Two-sided bounds on the four lowest S levels of charges −1/2, −1, +2 with masses 10, 1, ∞

Particles 1, 2 and 3 have charges −1/2, −1, +2 and masses 10, 1, ∞, and move in continuous space. With ħ = 1,
H = p₁²/20 + p₂²/2 − 1/r₁ − 2/r₂ + 0.5/r₁₂,
where r₁ and r₂ are measured from particle 3.
The S sector has L = 0 and even parity. Its continuum starts at E∞ = −5, the 1s energy of the pair (1, 3). Enclose its lowest levels E₁ ≤ E₂ ≤ E₃ ≤ E₄, relative to the binding energies Bₖ = E∞ − Eₖ.

Bounds and the final ranges are rounded outwards (lower ends down, upper ends up). Gaps, shortfalls and percentages in the text come from the printed numbers, unless stated otherwise.

Dropping the repulsion. Removing the positive term 0.5/r₁₂ lowers every level and leaves the hydrogenic energies −5/n₁² − 2/n₂², of which those with both particles above 1s lie in the continuum. So E₁ ≥ −7.0000 (1s1s), E₂ ≥ −5.5000 (1s2s), E₃ ≥ −5.2223 (1s3s), E₄ ≥ −5.1250 (1s4s) and E₅ ≥ −5.0800 (1s5s). Particle 1's orbital is named first. The radial functions begin 1s ∝ exp(−10r₁), 1s ∝ exp(−2r₂), 2s ∝ (1 − r₂) exp(−r₂), 3s ∝ (1 − (4/3)r₂ + (8/27)r₂²) exp(−(2/3)r₂) and 4s ∝ (1 − 1.5r₂ + 0.5r₂² − (1/24)r₂³) exp(−0.5r₂).

Bazley's projection. Part of the repulsion can be put back: summed over the lowest j of these states, Cauchy–Schwarz gives 1/r₁₂ ≥ Σ |m⟩(D⁻¹)ₘₙ⟨n| with Dₘₙ = ⟨m|r₁₂|n⟩. For 1s1s, 1s2s, 1s3s and 1s4s,
D ≈ [0.769, −0.275, −0.120, −0.0724; −0.275, 3.00, −0.924, −0.392; −0.120, −0.924, 6.75, −1.90; −0.0724, −0.392, −1.90, 12.0],
0.5D⁻¹ ≈ [0.681, 0.0714, 0.0248, 0.0104; 0.0714, 0.184, 0.0296, 0.0111; 0.0248, 0.0296, 0.0826, 0.0142; 0.0104, 0.0111, 0.0142, 0.0443],
whose diagonal keeps 72%, 75%, 76% and 72% of their mean repulsions 0.949, 0.244, 0.109 and 0.0617. Adding such a matrix, unrounded, to the j energies and diagonalizing gives the bounds below, for some of the j tried. States left out keep their energies, and are named in brackets where they set a bound.
j | up to | E₁ ≥ | E₂ ≥ | E₃ ≥ | E₄ ≥ | E₅ ≥
1 | 1s1s | −6.3500 | −5.5000 (1s2s) | −5.2223 (1s3s) | −5.1250 (1s4s) | −5.0800 (1s5s)
2 | 1s2s | −6.3318 | −5.3242 | −5.2223 (1s3s) | −5.1250 (1s4s) | −5.0800 (1s5s)
4 | 1s4s | −6.3252 | −5.3174 | −5.1384 | −5.0800 (1s5s) | −5.0758
5 | 1s5s | −6.3243 | −5.3167 | −5.1378 | −5.0764 | −5.0556 (1s6s)
6 | 1s6s | −6.3237 | −5.3163 | −5.1375 | −5.0762 | −5.0482
16 | 1s16s | −6.3225 | −5.3155 | −5.1369 | −5.0758 | −5.0480

Temple and Lehmann. Take the bound on E₅ as ρ = −5.048. No level lies between E₄ and ρ, so (H − E₄)(H + 5.048) ≥ 0. Any ψ with ⟨H⟩ < −5.048 and variance σ² then gives E₄ ≥ ⟨H⟩ − σ²/(−5.048 − ⟨H⟩). Temple's bound uses the fourth Rayleigh–Ritz function, and Lehmann's the function that maximizes the right-hand side, among
ψ = P(Ω) exp(−10r₁ − 0.38r₂) + P(Ω − 1) exp(−10r₁ − 3.4r₂) + P(Ω − 2) exp(−10r₁ − 30r₂),
where each P(n) is any polynomial of degree n in r₁, r₂, r₁₂ (absent for n < 0). For φ = exp(−10r₁ − 0.38r₂), with θᵢ the angle at particle i,
Hφ/φ ≈ −5.0722 − 1.62/r₂ + 0.5/r₁₂,
[H, r₁₂]φ/φ ≈ −1.1/r₁₂ + cos θ₁ + 0.38 cos θ₂,
so a factor 1 + (5/11)r₁₂ cancels φ's pole at r₁₂ = 0. The table gives the Ritz upper bound, that function's variance, the two lower bounds, and the gap from Lehmann to Ritz.
Ω | terms | Ritz | σ² | Temple | Lehmann | gap/B₄ | seconds
1 | 5 | −0.222 | 10.5 | – | – | – | 0.01
2 | 15 | −4.726 | 18.6 | – | – | – | 0.02
3 | 34 | −5.07074 | 1.22e-4 | −5.0762 | −5.07173 | 0.014 | 0.05
4 | 65 | −5.07075 | 1.39e-5 | −5.07137 | −5.07086 | 0.0016 | 0.2
5 | 111 | −5.070754 | 2.57e-6 | −5.07087 | −5.070789 | 4.9e-4 | 0.4
6 | 175 | −5.070754 | 8.43e-7 | −5.070792 | −5.070765 | 1.6e-4 | 1
7 | 260 | −5.0707544 | 3.22e-7 | −5.070769 | −5.0707583 | 5.5e-5 | 4
Up to Ω = 2 the Ritz value exceeds −5.048, so no lower bound is given. At Ω = 3, by the unrounded values, Lehmann gives up about 9.0e-8 in ⟨H⟩ to cut σ² from 1.22e-4 to 2.23e-5. Interval arithmetic certifies −5.0707583 ≤ E₄ ≤ −5.0707544, and the upper bound gives the scale B₄ ≈ 0.07075.

A certificate of 11 terms:
ψ = (1 − 1.145r₂ + 0.2909r₂² − 0.01846r₂³) exp(−10r₁ − 0.38r₂) + (−0.4748r₂ + 0.4409r₁₂ − 0.4623r₂² − 0.03847r₁r₂ + 0.6286r₁² + 0.773r₂r₁₂ − 0.3431r₁₂²) exp(−10r₁ − 3.4r₂)
has ⟨H⟩ ≈ −5.07075 and σ² ≈ 3.35e-5. Subtracting 3.35e-5/0.02275 gives E₄ ≥ −5.0723, which is 0.022 B₄ short of the upper bound. Refitting without each term in turn, with unrounded coefficients, multiplies the shortfall by 31, 33, 35, 39, 18, 23, 3.0, 1.0, 1.9, 5.4, 3.2.

Where the slack in E₄ is. By quadrature, each range of the larger distance holds these shares of the Ritz function's probability and variance:
max(r₁, r₂) | probability at Ω = 5 | σ² at Ω = 3 | σ² at Ω = 5
below 0.05 | < 0.1% | 5.5% | 7.7%
0.05 to 0.9 | 0.5% | 91.7% | 86.8%
0.9 to 20 | 78.6% | 2.7% | 5.4%
20 to 40 | 20.9% | 0.1% | 0.1%
above 40 | < 0.1% | < 0.1% | < 0.1%

Level 3. The lower bound on E₄, rounded down, now serves as ρ = −5.0708, with
ψ = P(Ω) exp(−10r₁ − 0.65r₂) + P(Ω − 1) exp(−10r₁ − 3.4r₂) + P(Ω − 2) exp(−10r₁ − 18r₂). Its first term has Hφ/φ ≈ −5.21125 − 1.35/r₂ + 0.5/r₁₂.
Ω | terms | Ritz | σ² | Temple | Lehmann | gap/B₃ | seconds
1 | 5 | −2.71 | 49.0 | – | – | – | 0.01
2 | 15 | −5.1099 | 0.212 | −10.6 | −5.27 | 1.3 | 0.03
3 | 34 | −5.1251 | 0.0236 | −5.56 | −5.1281 | 0.024 | 0.08
4 | 65 | −5.12600 | 0.00158 | −5.155 | −5.12616 | 0.0013 | 0.2
5 | 111 | −5.126049 | 6.83e-5 | −5.1273 | −5.126076 | 2.1e-4 | 0.6
6 | 175 | −5.1260503 | 2.96e-6 | −5.126104 | −5.1260579 | 6.0e-5 | 2
7 | 260 | −5.1260503 | 4.26e-7 | −5.1260581 | −5.1260531 | 2.2e-5 | 4
Up to Ω = 1 the Ritz value exceeds −5.0708, so no lower bound is given. At Ω = 2, by the unrounded values, Lehmann gives up about 0.0028 in ⟨H⟩ to cut σ² from 0.212 to 0.00564. So −5.1260531 ≤ E₃ ≤ −5.1260503, and the upper bound gives the scale B₃ ≈ 0.1261.

A certificate of 10 terms:
ψ = (1 − 0.73r₂ − 0.19r₂² + 0.2r₂²r₁₂ − 0.2r₂r₁₂² + 0.067r₁₂³) exp(−10r₁ − 0.65r₂) + (0.48 + 0.65r₁₂ + 0.94r₂r₁₂ − 0.43r₁₂²) exp(−10r₁ − 3.4r₂)
has ⟨H⟩ ≈ −5.12425 and σ² ≈ 4.06e-4. Subtracting 4.06e-4/0.05345 gives E₃ ≥ −5.1319, which is 0.046 B₃ short of the upper bound. Refitted without each term in turn, the shortfall grows by factors of 13, 5.7, 4.6, 5.1, 2.1, 1.5, 16, 12, 2.6, 1.8.

Uncertified moments of three trial functions for E₃, where a cusp is the mean logarithmic slope of ψ at contact:
function | Ritz, Ω = 2 | Lehmann, Ω = 2 | Ritz, Ω = 7
⟨r₁⟩ | 0.1501 | 0.1501 | 0.1500
⟨r₂⟩ | 6.752 | 6.662 | 8.925
⟨r₁₂⟩ | 6.754 | 6.665 | 8.927
⟨1/r₁₂⟩ | 0.2510 | 0.2714 | 0.1660
cusp in r₁ (Kato's value: −10) | −9.996 | −9.999 | −10.00
cusp in r₂ (Kato's value: −2) | 1.649 | −1.951 | −2.004
cusp in r₁₂ (Kato's value: 5/11) | 0.328 | 0.400 | 0.450

Level 2. The lower bound on E₃, rounded down, now serves as ρ = −5.127, with
ψ = P(Ω) exp(−10r₁ − 0.98r₂) + P(Ω − 1) exp(−10r₁ − 4.2r₂) + P(Ω − 2) exp(−10r₁ − 18r₂). Its first term has Hφ/φ ≈ −5.4802 − 1.02/r₂ + 0.5/r₁₂.
Ω | terms | Ritz | σ² | Temple | Lehmann | gap/B₂ | seconds
1 | 5 | −5.25 | 0.288 | −7.6 | −5.81 | 2.0 | 0.01
2 | 15 | −5.2835 | 0.0333 | −5.50 | −5.2931 | 0.034 | 0.02
3 | 34 | −5.28478 | 0.00168 | −5.296 | −5.28541 | 0.0022 | 0.05
4 | 65 | −5.284816 | 7.99e-5 | −5.28533 | −5.284892 | 2.7e-4 | 0.1
5 | 111 | −5.284817 | 7.18e-6 | −5.284863 | −5.284836 | 6.7e-5 | 0.4
6 | 175 | −5.2848173 | 2.24e-6 | −5.284832 | −5.2848234 | 2.1e-5 | 1
7 | 260 | −5.2848173 | 8.90e-7 | −5.2848230 | −5.2848198 | 8.8e-6 | 3
At Ω = 2, by the unrounded values, Lehmann gives up about 9.7e-4 in ⟨H⟩ to cut σ² from 0.0333 to 0.00162. So −5.2848198 ≤ E₂ ≤ −5.2848173, and the upper bound gives the scale B₂ ≈ 0.2848.

A certificate of 9 terms:
ψ = (1 − 0.68r₂ − 0.055r₂³) exp(−10r₁ − 0.98r₂) + (−0.38r₂ + 0.42r₁₂ − 0.53r₂² + 0.59r₁² + 1.3r₂r₁₂ − 0.35r₁₂²) exp(−10r₁ − 4.2r₂)
has ⟨H⟩ ≈ −5.28417 and σ² ≈ 6.20e-4. Subtracting 6.20e-4/0.15717 gives E₂ ≥ −5.2882, which is 0.012 B₂ short of the upper bound. Refitted without each term in turn, the shortfall grows by factors of 55, 32, 79, 10, 14, 1.9, 1.5, 5.5, 1.8.

Lehmann's bound on E₂ at Ω = 5, with other proved values of ρ, each rounded down, and its shortfall from the upper bound −5.2848173:
level that ρ bounds, and how | ρ | E₂ ≥ | shortfall/B₂
E₃, no repulsion | −5.2223 | −5.284863 | 1.6e-4
E₃, Bazley, j = 16 | −5.137 | −5.284837 | 6.9e-5
E₃, as above | −5.127 | −5.284836 | 6.6e-5
Lehmann's method can also skip a level. Bazley gives E₄ ≥ −5.076, and if (H − E)(H + 5.076) is negative on a two-dimensional space, then two levels lie in between, so E₂ > E. At Ω = 5 that gives E₂ ≥ −5.284831, and cuts the shortfall from 6.6e-5 to 4.8e-5 B₂.

Level 1. The lower bound on E₂, rounded down, now serves as ρ = −5.285, with
ψ = P(Ω) exp(−10r₁ − 2.9r₂) + P(Ω − 1) exp(−12r₁ − 2r₂) + P(Ω − 1) exp(−10r₁ − 4.4r₂) + P(Ω − 2) exp(−10r₁ − 6.7r₂). Its first term has Hφ/φ ≈ −9.205 + 0.9/r₂ + 0.5/r₁₂.
Ω | terms | Ritz | σ² | Temple | Lehmann | gap/B₁ | seconds
0 | 1 | −5.2 | 11.8 | – | – | – | 0.01
1 | 6 | −6.11 | 0.999 | −7.4 | −6.27 | 0.14 | 0.01
2 | 19 | −6.1533 | 0.0604 | −6.223 | −6.1565 | 0.0028 | 0.03
3 | 44 | −6.15434 | 0.00197 | −6.1567 | −6.15455 | 1.8e-4 | 0.09
4 | 85 | −6.154367 | 9.76e-5 | −6.15448 | −6.154405 | 3.3e-5 | 0.2
5 | 146 | −6.1543681 | 1.77e-5 | −6.154389 | −6.1543779 | 8.5e-6 | 0.7
6 | 231 | −6.1543682 | 6.27e-6 | −6.1543755 | −6.1543715 | 2.9e-6 | 2
Up to Ω = 0 the Ritz value exceeds −5.285, so no lower bound is given. At Ω = 1, by the unrounded values, Lehmann gives up about 0.034 in ⟨H⟩ to cut σ² from 0.999 to 0.148. So −6.1543715 ≤ E₁ ≤ −6.1543682, and the upper bound gives the scale B₁ ≈ 1.154.

A certificate of 8 terms:
ψ = (r₂ − 0.18r₁r₂ + 0.18r₁r₁₂ + 0.4r₂³) exp(−10r₁ − 2.9r₂) + (0.42 + 0.16r₁₂ + 0.47r₂r₁₂ − 0.19r₁₂²) exp(−10r₁ − 4.4r₂)
has ⟨H⟩ ≈ −6.14796 and σ² ≈ 0.0120. Subtracting 0.0120/0.86296 gives E₁ ≥ −6.1619, which is 0.0065 B₁ short of the upper bound. Refitted without each term in turn, the shortfall grows by factors of 160, 1.3, 1.3, 25, 430, 7.7, 4.8, 2.1.

What mattered for E₁. With the space at Ω = 4 restricted in one way at a time, the unrounded bounds lie this far from the unrounded Ritz value at Ω = 6, in units of B₁:
restriction | terms | Ritz above | Lehmann below
full space | 85 | 4.0e-7 | 3.1e-5
without exp(−12r₁ − 2r₂) | 65 | 5.3e-7 | 4.1e-5
without exp(−10r₁ − 4.4r₂) | 65 | 4.7e-6 | 8.2e-5
without exp(−10r₁ − 6.7r₂) | 75 | 1.2e-6 | 3.3e-5
no r₁₂ in P | 41 | 0.0027 | 0.092
even powers of r₁₂ in P | 55 | 3.3e-4 | 0.062
P linear in r₁₂ | 66 | 2.3e-5 | 0.0029
P quadratic in r₁₂ | 79 | 6.7e-7 | 9.5e-5
exact cusps for each exponential | 41 | 1.4e-5 | 9.3e-5

Bazley's slack. At j = 16, with an eigenvector of about 0.997 1s1s − 0.073 1s2s − 0.022 1s3s − 0.010 1s4s + …, the bound E₁ ≥ −6.3225 falls short of the best upper bound by 0.15 B₁. By the unrounded bounds, adding the single state 2s2s recovers 0.0026% of the shortfall, 2p2p 0.17%, 2p3p 0.020% and 3p2p 0.027%. Adding 2s3s or 3s2s recovers under 0.001%. These gains needn't add, and these states together recover 0.27%.

What follows. Far out, particle 2 feels −1.5/r, so B = 1.125/ν² defines an effective quantum number ν. The last 3 columns show how far each lower bound falls short of the best upper one, divided by that level's scale.
k | Bₖ | ν | no repulsion | Bazley | Lehmann
1 | 1.1543682 to 1.1543715 | 0.987 to 0.988 | 0.73 | 0.15 | 2.9e-6
2 | 0.2848173 to 0.2848198 | 1.987 to 1.988 | 0.76 | 0.11 | 8.8e-6
3 | 0.1260503 to 0.1260531 | 2.987 to 2.988 | 0.76 | 0.086 | 2.2e-5
4 | 0.0707544 to 0.0707583 | 3.987 to 3.988 | 0.77 | 0.071 | 5.5e-5